Raising a lower bound a few operators at a time: one N=O bond of thionitrous acid with its H–S–N–O dihedral at 180°

Thionitrous acid (HNOS, SMILES SN=O), with its H–S–N–O dihedral at 180°. Bond lengths in Å: N–O 1.20. We keep 4 electrons in 4 atom-centred combinations of RHF/6-31G* orbitals, and freeze the other 28. They are 1 = sp(N→O), 2 = sp(O→N), 3 = p(N), 4 = p(O).

Let a_p and b_p remove an up and a down electron from orbital p, and E_pq = a_p†a_q + b_p†b_q. Then H = Σ h_pq E_pq + ½ Σ (pq|rs) (E_pq E_rs − δ_qr E_ps) is defined by these rounded integrals, with h_pq = h_qp and (pq|rs) = (qp|rs) = (rs|pq). Any others are set to zero. That can drop small repulsion integrals, apart from their mean field, which we add to h. With that and the rounding, this H is only a model of the active space. Energies are in millihartree.
h11 = −2492, h22 = −2852, h33 = −2035, h44 = −2360, h12 = −777, h34 = −190
(11|11) = 970, (11|22) = 635, (11|33) = 727, (11|44) = 480, (22|22) = 1095, (22|33) = 461, (22|44) = 804, (33|33) = 717, (33|44) = 384, (44|44) = 787
(12|12) = 21, (13|13) = 80, (14|14) = 5, (23|23) = 3, (24|24) = 82, (34|34) = 6
(11|12) = 41, (11|34) = 8, (22|12) = 29, (22|34) = 10, (33|12) = 11, (33|34) = −4, (44|12) = 3
(12|34) = 8, (13|14) = 11, (13|23) = 6, (13|24) = 22, (14|23) = 4, (14|24) = 6, (23|24) = 8

E₀ is the lowest energy of this finite-basis H for N↑ = 2 up and N↓ = 2 down electrons. Write u_p = a_p†a_p and d_p = b_p†b_p for the occupations. ⟨H⟩ is linear in the moments, the expectation values of normal-ordered products, which make up the reduced density matrices (RDMs). As H is real, we can take the state to be real, so that a product and its adjoint have the same moment. We also average every state over exchanging up and down, so that ⟨d1⟩ = ⟨u1⟩ and so on. Minimizing ⟨H⟩ over all values of the moments that meet a chosen set of necessary conditions is a semidefinite program, and gives a lower bound (the variational 2-RDM method, or bootstrap).

The N-representability conditions that we impose are:
- Sum rules: ⟨(N↑ − 2)X⟩ = ⟨(N↓ − 2)X⟩ = 0, where X is 1, a_p†a_q or b_p†b_q.
- Box bounds: a product of occupations has a moment between 0 and 1, and any other moment is within ±0.5.
- ⟨A†A⟩ ≥ 0 for each single operator A that is a product of one or two creators or annihilators.
- The square O†O has ⟨O†O⟩ ≥ 0 for every real combination O of the operators in a chosen basis, so that their moment matrix ⟨A†B⟩ is positive semidefinite. It has a block for each way of changing N↑ and N↓, up to exchanging them: a†a (with b†b and 1), a†b, aa, ba, a†a†, a†b†, a and a†. Complete blocks give the P (pair), Q (hole pair) and G (particle–hole) conditions.

This H is small enough to diagonalize, so we do that first. To make a trial state, we take the main kets of the exact lowest state, and optimize and round their amplitudes. This trial state, which we don't normalize, gives an upper bound. In its kets, pq creates the singlet pair a_p†b_q† + a_q†b_p†, and pp creates a_p†b_p†.
ψ = 50|12 34⟩ + 48|22 34⟩ + 42|12 44⟩ + 41|11 44⟩ + 36|11 34⟩ + 33|22 44⟩ + 30|22 33⟩ + 23|12 33⟩ + 14|11 33⟩ + 4|13 24⟩
Its energy is U ≈ −7856.742, and its correlation energy, counted from the determinant of its most occupied natural orbitals, is 72. The orbitals hold 0.91, 1.09, 0.83 and 1.17 electrons. By the gap we mean U minus the lower bound, and by a gain or loss a rise or fall of the lower bound. We also solve with complete blocks beforehand, and use that bound and E₀ to judge our progress and decide when to stop.

We start with these operators in the basis:
Complete blocks: aa, ba, a†b†
The bound is then −7988.9.

At each step we look for single operators or small groups that would rule out the current minimizer, and shortlist them, mainly by cheap estimates that use ψ. We try each candidate by solving again, and keep the one that raises the bound most per operator. Those that we show or work through are picked afterwards: the winner, and a sample that favours large gains and violations. Choices are made before rounding, and ties or very near ties are broken arbitrarily. Gains, losses and computed bounds follow from the rounded gaps, so a very small gain or loss shows as zero. Moments, matrix entries, weights and other diagnostics are each rounded from unrounded values, so they can disagree in the last digits, or show as zero when small. Numbers are computed in floating point unless they are called proved. Proved bounds are rounded outwards, and the windows between them come from the printed numbers, as do percentages. By the minimizer we mean the optimal moments, taken near their analytic centre if they aren't unique.

The dual solution is a certificate: it writes ⟨H⟩ as the bound plus nonnegative terms, such as weighted squares. A term's slack is its value in ψ, so the slacks add up to the gap and show where the bound, or ψ, falls short. In a tight certificate, an operator's square can therefore have a large weight only if the operator nearly annihilates ψ. A certificate's split into squares isn't unique, so squares that we quote in different places can come from different splits.

Step 1. The gap is 132.2. We try 22 candidates, and show 6.
Slack in each block or other part of the certificate, leaving out any that rounds to zero: aa 51, ba 52, a†b† 29.
The off-diagonal moments that lower the minimizer's energy most, relative to ψ, are ⟨a1†a4†a3a2⟩ = 0.35 (0.25 in ψ; coefficient −56 in ⟨H⟩, counting every term with this moment) and ⟨d1a1†a2⟩ = 0.196 (0.221 in ψ; coefficient 164 in ⟨H⟩).
Gains from some candidates: u1, u3, d2 and d4 → 10.2; a1†b1, a2†b1, a3†b3 and a4†b3 → 0.2; a1†b1, a2†b1 and a4†b3 → 0.1; a2†b1, a3†b3 and a4†b3 → 0.1; a3†b3 and a3†b4 → 0.1; a4†b3 and a4†b4 → 0.1.
A larger group can help where its members can't. So when progress is slow, we may also add many of a block's operators at once, and repeatedly drop those that the certificate needs least. Of the groups along the way that are small enough for one step (never over 14) and keep over 15% of the gain that the pruning starts with, we take the one that gains most per operator. Blocks that are hardly violated or lack fewer than four operators are left out. A dash means that the operators added gain too little to be worth pruning, or that pruning left no such group.
block | lowest eigenvalue if complete | missing operators | gain from all | group left by pruning | its gain | per operator
a†a | −0.29 | 33 | 127.1 | 1, u2, u4, b1†b2, b2†b1, d2, d4 | 117.1 | 16.7
a†b | −0.0062 | 16 | 0.2 | – | – | –
We keep the constant, u2, u4, b1†b2, b2†b1, d2 and d4.

If a square averages to −v at the minimizer, forcing it up to zero should raise the bound by about kv²/2, where k is its stiffness. A new operator often gains more than that, since it allows other squares too. One extra solve gives the stiffness of every square: 1/k = gᵀ(∇²Φ)⁻¹g, where g is the gradient of that average with respect to the independent moments, and Φ = −μ Σ log det is the interior-point solver's barrier, summed over the blocks and scalar inequalities, at the central path's point with μ = gap/200.

Step 2. The gap is 15.12. We try 23 candidates, and show 7.
Slack by part: box bounds 0.2, single operators 0.4, a†a 3.4, aa 0.5, ba 6.4, a†b† 4.2.
Terms with most slack, taking at most one from each block: the square of d2 − 0.53 b2†b1 + 0.45 b1†b2 − 0.79 + … with weight 2361 has 3.4; the square of b4a4 − 0.59 b3a3 − 0.28 b4a3 − 0.28 b3a4 + … with weight 216 has 2.6.
Off the diagonal, the energy is lowered most by ⟨a3†a4⟩ = 0.459 (0.451 in ψ; coefficient −760 in ⟨H⟩), ⟨a1†b3†b1a3⟩ = −0.045 (−0.015 in ψ; coefficient 160 in ⟨H⟩) and ⟨a2†b4†b2a4⟩ = −0.041 (−0.015 in ψ; coefficient 164 in ⟨H⟩).
The minimizer has ⟨a1†b4†b2a3⟩ = 0.05 (0.01 in ψ; coefficient 88 in ⟨H⟩) and ⟨a3†a4⟩ = 0.459 (0.451 in ψ; coefficient −760 in ⟨H⟩). For A = a4†b3, B = a4†b4 and C = a2†b1,
⟨A†A⟩ = ⟨u3⟩ − ⟨u3d4⟩ = 0.089
⟨A†B⟩ = ⟨a3†a4⟩ − ⟨d4a3†a4⟩ = 0.171, ⟨B†B⟩ = ⟨u4⟩ − ⟨u4d4⟩ = 0.330
⟨A†C⟩ = −⟨a1†b4†b2a3⟩ = −0.047, ⟨B†C⟩ = −⟨a1†b4†b2a4⟩ = −0.005, ⟨C†C⟩ = ⟨u1⟩ − ⟨u1d2⟩ = 0.17
So O = A − 0.5B + 0.2C has ⟨O†O⟩ = −0.011, against 0.0061 in ψ.
Adding a2†b1, a4†b3 and a4†b4 would give the enlarged matrix the lowest eigenvalue −0.0084, whose eigenvector's square has stiffness 33000, which suggests a gain of 1.2. They gain 0.78.
Other candidates:
add | lowest eigenvector of the enlarged matrix | eigenvalue −v | eigenvector's square in ψ | k | kv²/2 | gain
u1, a4†a3 | 0.6 d2 + 0.4 u4 − 0.4 u1 − 0.3 a4†a3 + … | −0.0087 | 0.0034 | 29000 | 1.1 | 2.11
a1†a2, a4†a3, b4†b3 | 0.5 b4†b3 − 0.4 a4†a3 + 0.4 d2 − 0.3 a1†a2 + … | −0.017 | 0.0020 | 8000 | 1.2 | 2.83
a2†a1, a4†a3, b4†b3 | 0.5 a4†a3 − 0.4 b4†b3 − 0.4 d2 − 0.3 a2†a1 + … | −0.015 | 0.0032 | 7500 | 0.84 | 2.46
a3†a4 | 0.5 d2 − 0.4 b2†b1 + 0.2 a3†a4 − 0.6 + … | −0.0029 | 0.0030 | 190000 | 0.80 | 1.30
a4†a3 | 0.5 d2 + 0.4 u4 − 0.4 a4†a3 − 0.6 + … | −0.0057 | 0.0032 | 81000 | 1.3 | 1.50
a4†a3, d1 | 0.5 d1 − 0.5 u4 + 0.4 a4†a3 − 0.4 b1†b2 + … | −0.010 | 0.0038 | 44000 | 2.2 | 2.75
We keep a4†a3, which moves an electron from p(N) to p(O). The operator a4†a3 − 0.8 u4 takes an electron from the antibonding combination of p(N) and p(O), φ3 − 0.8φ4 (where φ_p is orbital p), which holds only 0.04 up electrons. So its square averages to only 0.067 in ψ, against 0.42 for a4†a3 alone. The new certificate has a4†a3 in the square of d2 − 0.5 b2†b1 + 0.2 u4 − 0.03 a4†a3 − 0.81 + …, with weight 2412.

Step 3. The gap is 13.62. We try 23 candidates, and show 6.
The minimizer has ⟨a1†b4†b3a2⟩ = 0.265 (0.257 in ψ; coefficient 32 in ⟨H⟩) and ⟨u2d3⟩ = 0.262 (0.251 in ψ). For A = a3†b1, B = a3†b2 and C = a4†b2,
⟨A†A⟩ = ⟨u1⟩ − ⟨u1d3⟩ = 0.2903
⟨A†B⟩ = ⟨a1†a2⟩ − ⟨d3a1†a2⟩ = 0.2836, ⟨B†B⟩ = ⟨u2⟩ − ⟨u2d3⟩ = 0.281
⟨A†C⟩ = −⟨a1†b4†b3a2⟩ = −0.2648, ⟨B†C⟩ = −⟨d2a3†a4⟩ = −0.2452, ⟨C†C⟩ = ⟨u2⟩ − ⟨u2d4⟩ = 0.255
So O = A − 0.6B + 0.43C has ⟨O†O⟩ = −0.0029, against 0.0043 in ψ.
Adding a3†b1, a3†b2 and a4†b2 would give eigenvalue −0.0021 and stiffness 80000, so we expect 0.18. They gain 0.16.
Other candidates:
add | eigenvector | −v | in ψ | k | kv²/2 | gain
u1, u3, d3 | 0.4 d3 − 0.4 u2 − 0.4 u1 + 0.4 d4 + … | −0.011 | 0.0002 | 24000 | 1.5 | 1.42
u1, d3 | 0.5 d4 − 0.5 u2 + 0.5 d3 − 0.5 u1 + … | −0.0079 | 0.00026 | 47000 | 1.5 | 1.42
u3, d1 | 0.5 u4 − 0.5 d1 − 0.5 d2 + 0.5 u3 + … | −0.0071 | 0.00012 | 65000 | 1.6 | 1.42
d1 | 0.7 d1 − 0.4 u4 − 0.4 b1†b2 + 0.3 a4†a3 + … | −0.0021 | 0.0027 | 360000 | 0.79 | 1.25
b3†b4 | 0.4 u4 + 0.4 d4 + 0.2 b3†b4 − 0.7 + … | −0.0026 | 0.00091 | 520000 | 1.8 | 2.36
We keep b3†b4, which moves an electron from p(O) to p(N).

Step 4. The gap is 11.26. We try 23 candidates, and show 9.
Off the diagonal, the energy is lowered most by ⟨a1†b3†b1a3⟩ = −0.044 (−0.015 in ψ; coefficient 160 in ⟨H⟩), ⟨a2†b4†b2a4⟩ = −0.042 (−0.015 in ψ; coefficient 164 in ⟨H⟩) and ⟨a2†b2†b4a4⟩ = −0.015 (0.000 in ψ; coefficient 164 in ⟨H⟩).
The minimizer has ⟨u2d3⟩ = 0.258 (0.251 in ψ) and ⟨d2a3†a4⟩ = 0.243 (0.248 in ψ; coefficient 40 in ⟨H⟩). For A = a3†b1, B = a3†b2 and C = a4†b2,
⟨A†A⟩ = ⟨u1⟩ − ⟨u1d3⟩ = 0.2894
⟨A†B⟩ = ⟨a1†a2⟩ − ⟨d3a1†a2⟩ = 0.2846, ⟨B†B⟩ = ⟨u2⟩ − ⟨u2d3⟩ = 0.2841
⟨A†C⟩ = −⟨a1†b4†b3a2⟩ = −0.2596, ⟨B†C⟩ = −⟨d2a3†a4⟩ = −0.2431, ⟨C†C⟩ = ⟨u2⟩ − ⟨u2d4⟩ = 0.252
So O = A − 0.7B + 0.37C has ⟨O†O⟩ = −0.0015, against 0.0040 in ψ.
Adding a3†b1, a3†b2 and a4†b2 would give eigenvalue −0.0010 and stiffness 95000, so we expect 0.05. They gain 0.05.
Other candidates:
add | eigenvector | −v | in ψ | k | kv²/2 | gain
u1, d3 | 0.5 d4 − 0.5 u2 − 0.5 u1 + 0.4 d3 + … | −0.0067 | 0.00013 | 77000 | 1.7 | 1.75
a2†a1 | 0.5 d2 + 0.4 u2 − 0.3 a2†a1 − 0.6 + … | −0.0022 | 0.00074 | 850000 | 2.1 | 1.86
u3 | 0.6 d2 − 0.5 u3 − 0.4 u4 + 0.3 b1†b2 + … | −0.0033 | 0.00033 | 240000 | 1.3 | 0.98
u3, d1 | 0.5 u4 − 0.5 d2 − 0.5 d1 + 0.5 u3 + … | −0.0060 | 0.00009 | 98000 | 1.8 | 1.75
a3†a4 | 0.7 d2 − 0.4 b2†b1 + 0.2 a3†a4 − 0.4 + … | −0.0013 | 0.0013 | 83000 | 0.07 | 0.44
a4†a1, a4†a2, b4†b1 | 0.8 a4†a1 − 0.6 a4†a2 − 0.2 b4†b1 | −0.0012 | 0.0059 | 44000 | 0.03 | 0.03
a4†a1, b4†b1, b4†b2 | 0.8 b4†b1 − 0.6 b4†b2 − 0.2 a4†a1 | −0.0012 | 0.0059 | 44000 | 0.03 | 0.03
a1†b3, a4†b1, a4†b2 | 0.8 a4†b1 − 0.6 a4†b2 − 0.09 a1†b3 | −0.00061 | 0.0041 | 150000 | 0.03 | 0.03
We keep a2†a1, which moves an electron from sp(N→O) to sp(O→N). The operator a2†a1 − 0.9 u2 takes an electron from the antibonding combination of sp(N→O) and sp(O→N), φ1 − 0.9φ2, which holds only 0.009 up electrons. So its square averages to only 0.016 in ψ, against 0.46 for a2†a1 alone. The new certificate has a2†a1 in the square of d2 + 0.52 b1†b2 + 0.39 u2 − 0.2 a2†a1 − 1.27 + …, with weight 1018.

Step 5. The gap is 9.40. We try 13 candidates, and show 6.
The minimizer has ⟨u1d2⟩ = 0.284 (0.277 in ψ) and ⟨a1†b4†b2a3⟩ = 0.026 (0.011 in ψ; coefficient 88 in ⟨H⟩). For A = a2†b1, B = a2†b2 and C = a4†b3,
⟨A†A⟩ = ⟨u1⟩ − ⟨u1d2⟩ = 0.1739
⟨A†B⟩ = ⟨a1†a2⟩ − ⟨d2a1†a2⟩ = 0.2202, ⟨B†B⟩ = ⟨u2⟩ − ⟨u2d2⟩ = 0.2835
⟨A†C⟩ = −⟨a1†b4†b2a3⟩ = −0.0265, ⟨B†C⟩ = −⟨a2†b3†b2a4⟩ = −0.0065, ⟨C†C⟩ = ⟨u3⟩ − ⟨u3d4⟩ = 0.087
So O = A − 0.8B + 0.2C has ⟨O†O⟩ = −0.0020, against 0.0046 in ψ.
Adding a2†b1, a2†b2 and a4†b3 would give eigenvalue −0.0014 and stiffness 73000, so we expect 0.07. They gain 0.08.
Other candidates:
add | eigenvector | −v | in ψ | k | kv²/2 | gain
u1 | 0.6 d2 − 0.5 u1 − 0.4 u2 − 0.3 b2†b1 + … | −0.00046 | 0.0010 | 600000 | 0.06 | 0.15
a1†a2 | 0.5 u2 + 0.4 a4†a3 − 0.3 u4 + 0.3 a1†a2 + … | −0.0015 | 0.0010 | 200000 | 0.23 | 0.47
a3†a4 | 0.5 a2†a1 + 0.4 u4 − 0.4 b2†b1 + 0.4 a3†a4 + … | −0.0033 | 0.0024 | 51000 | 0.28 | 0.50
d3 | 0.6 d4 + 0.4 d3 + 0.2 u4 − 0.6 + … | −0.00031 | 0.00059 | 3000000 | 0.14 | 0.29
b4†b3 | 0.6 d2 − 0.5 d4 + 0.4 b4†b3 − 0.4 b2†b1 + … | −0.0027 | 0.0012 | 150000 | 0.55 | 0.68
We keep b4†b3, which moves an electron from p(N) to p(O). The operator b4†b3 − 0.8 d4 takes an electron from the antibonding combination of p(N) and p(O), φ3 − 0.8φ4, which holds only 0.04 down electrons. So its square averages to only 0.067 in ψ, against 0.42 for b4†b3 alone.

Step 6. The gap is 8.72. We try 16 candidates, and show 4.
Slack by part: box bounds 0.2, single operators 0.4, a†a 1.9, aa 0.5, ba 3.9, a†b† 1.8.
Gains from some candidates: u1 → 0.12; u1, a1†a2 and d1 → 0.65; u1 and d3 → 0.39; u3 and d1 → 0.39.
We again try pruning whole blocks.
block | lowest eigenvalue if complete | missing operators | gain from all | group left by pruning | its gain | per operator
a†a | −0.0069 | 22 | 3.62 | a1†a3, a2†a4, a4†a1, a4†a2, b1†b3, b1†b4, b2†b3, b2†b4, b3†b1, b3†b2, b4†b1, b4†b2 | 2.84 | 0.24
a†b | −0.0049 | 16 | 0.93 | a1†b2, a2†b1, a2†b2, a3†b4, a4†b3 | 0.67 | 0.13
We keep a1†a3, a2†a4, a4†a1, a4†a2, b1†b3, b1†b4, b2†b3, b2†b4, b3†b1, b3†b2, b4†b1 and b4†b2.

With 23 operators added, the bound is −7862.62 and the gap is 5.88. We stop here to keep the program small.

To judge what completing one block would gain, we can add up kv²/2 over the negative eigenvectors that it would have at the last minimizer:
block | lowest eigenvalue | Σ kv²/2 | gain
a†a | −0.0034 | 0.53 | 0.78
a†b | −0.0094 | 1.3 | 1.38
a†a† | 0 | 0 | 0.00
Completing every block, which gives all of P, Q and G, would leave a gap of 2.747. Adding the T1 and T2 conditions as well, ⟨O†O + OO†⟩ ≥ 0 for every cubic O, would leave 0.719.

To see which of the first 5 choices still matter, we take each out of the final basis in turn:
operators | gain when added | loss if removed now
1, u2, u4, b1†b2, b2†b1, d2, d4 | 117.1 | 126.1
a4†a3 | 1.50 | 0.44
b3†b4 | 2.36 | 5.07
a2†a1 | 1.86 | 0.43
b4†b3 | 0.68 | 0.49

The sum-of-squares certificate for the conditions that we chose, rounded to rational numbers and verified in exact arithmetic, proves E₀ ≥ −7862.62. These are some of its main squares:
weight | operator | slack
1964 | d2 − 0.52 b2†b1 + 0.44 b1†b2 − 0.86 + … | 1.1
337 | d4 + 0.68 u4 + 0.42 b3†b4 − 1.05 + … | 0.7
337 | b2†b4 + 0.58 b1†b4 − 0.47 b3†b1 − 0.46 b4†b1 + … | 1.0
158 | b4†b2 − 0.82 b4†b1 + 0.38 b3†b1 + 0.35 a4†a1 + … | 0.6
113 | b1†b3 + 0.96 b3†b1 + 0.86 b2†b3 − 0.68 b3†b2 + … | 0.6
64 | b4a3 − b3a4 − 0.37 b1a2 + 0.34 b2a1 + … | 0.1
The operator d2 − 1.1 b2†b1 takes an electron from the antibonding combination of sp(O→N) and sp(N→O), φ2 − 1.1φ1, which holds only 0.009 down electrons. So its square averages to only 0.019 in ψ, against 0.54 for d2 alone.

With the trial state, we have proved −7862.62 ≤ E₀ ≤ −7856.74, a window of 5.88, or 8.2% of ψ's correlation energy. Our earlier diagonalization gave E₀ ≈ −7857.45, so the lower bound is off by 5.17 and the upper by 0.71.